Lowest level of a nonomino with free, attractive and hard walls

A · · ·
B C D E
F G H I

In the union of these 9 unit squares, a particle has the energy ∫|∇ψ|² + ∮αψ², so that ∂ψ/∂n + αψ = 0 on the boundary. Here α = ∞ (hard, ψ = 0) along the left of ABF and the top of A; α = −1 along the bottom of FGHI and the top of CDE; and α = 0 (free, or Neumann) on every other wall. Bound the lowest eigenvalue λ, in the continuum, and decide its sign. How does λ respond to a change of one wall?

Bounds are rounded outwards (lower ones down, upper ones up). Gaps come from the printed numbers.

Along a straight run of squares, the energy per unit probability is at least the lowest level of an interval with the same length and end coefficients.

direction | runs | length | α at the ends | level ≥
along x | A | 1 | 0, ∞ | 2.4674
along x | BCDE, FGHI | 4 | 0, ∞ | 0.1542
along y | ABF | 3 | −1, ∞ | −0.9899
along y | CG, DH, EI | 2 | −1, −1 | −1.4393

No square's two runs are cheaper than C's, so slicing gives λ ≥ −1.2851.

From above, try a piecewise bilinear ψ with these corner values:

 0  0  ·  ·  ·
 0  3 12 18 20
 0  4  7 10 11
 0  7 14 18 20

Summed over A to I, ∫|∇ψ|² = (36 + 76 + 276 + 384 + 448 + 204 + 316 + 412 + 448)/6 = 1300/3 and ∫ψ² = (36 + 148 + 1650 + 5160 + 8056 + 372 + 2458 + 5608 + 8056)/36 = 7886/9. The integral of ψ² is 4205/3 where α = −1. So λ ≤ −8715/7886 ≤ −1.105.

Hersch's method gives each shared edge its own number p, and adds p∫ψ² over that edge to the energy on one side and −p∫ψ² on the other, which changes nothing in total. Each square then separates into intervals with these Robin coefficients at their ends (α at walls), and λ is at least the lowest square's level. The table gives each interval's two coefficients and its ground state, with rounded constants and coordinates measured within the square, and adds up the exact levels, each rounded down.

square | x ends: ground state | y ends: ground state | level ≥
A | (∞, 0): sin(πx/2) | (−2.014, ∞): sinh(1.93(1−y)) | 2.4674 − 3.7290 = −1.2616
B | (∞, −1.686): sinh(1.54x) | (−0.046, 2.014): sin(1.05(1−y) + 0.48) | −2.3623 + 1.0969 = −1.2654
C | (1.686, −0.492): sin(0.509x + 0.29) | (−0.133, −1): cosh(1.23y − 0.11) | 0.2594 − 1.5247 = −1.2653
D | (0.492, −0.19): cos(0.435x − 0.85) | (−0.025, −1): cosh(1.21y − 0.021) | 0.1892 − 1.4547 = −1.2655
E | (0.19, 0): cos(0.423(1−x)) | (−0.008, −1): cosh(1.20y − 0.0067) | 0.1785 − 1.4442 = −1.2657
F | (∞, −0.95): sin(0.385x) | (−1, 0.046): cosh(1.19(1−y) + 0.039) | 0.1485 − 1.4117 = −1.2632
G | (0.95, −0.429): sin(0.311x + 0.32) | (−1, 0.133): cosh(1.17(1−y) + 0.11) | 0.0965 − 1.3620 = −1.2655
H | (0.429, −0.179): cos(0.400x − 0.82) | (−1, 0.025): cosh(1.19(1−y) + 0.021) | 0.1597 − 1.4242 = −1.2645
I | (0.179, 0): cos(0.411(1−x)) | (−1, 0.008): cosh(1.20(1−y) + 0.0067) | 0.1688 − 1.4344 = −1.2656

Hence λ ≥ −1.2657, set by E. Subdividing tightens this. Each row below uses the optimal p on its grid for the lower bound, and Rayleigh–Ritz with piecewise biquadratic functions for the upper one. The best trial state's kinetic energy is 0.727. Graded parts grow as 1:3:5:… from both ends.

parts per side | numbers p | functions | lower | upper | gap/kinetic energy | time
1 | 11 | 42 | −1.2653 | −1.2564 | 1.2% | 6 ms
2 equal | 58 | 156 | −1.2622 | −1.2587 | 0.48% | 10 ms
4 graded | 260 | 600 | −1.26036 | −1.25940 | 0.13% | 30 ms
8 graded | 1096 | 2352 | −1.25978 | −1.25952 | 0.036% | 80 ms
16 graded | 4496 | 9312 | −1.259613 | −1.259548 | 0.0089% | 0.3 s

The attraction pulls λ below zero, which the bilinear trial state is the first to prove.

With a single wall changed, the same two methods give these enclosures of λ, for each of the six walls.

wall | α | lower | upper
right of EI | 0 → ∞ | −0.7332 | −0.7327
left of ABF | ∞ → 0 | −1.324 | −1.322
top of A | ∞ → 0 | −1.261 | −1.259
bottom of FGHI | −1 → 0 | −0.8676 | −0.8673
right of A | 0 → ∞ | −1.251 | −1.249
top of CDE | −1 → 0 | −0.9089 | −0.9087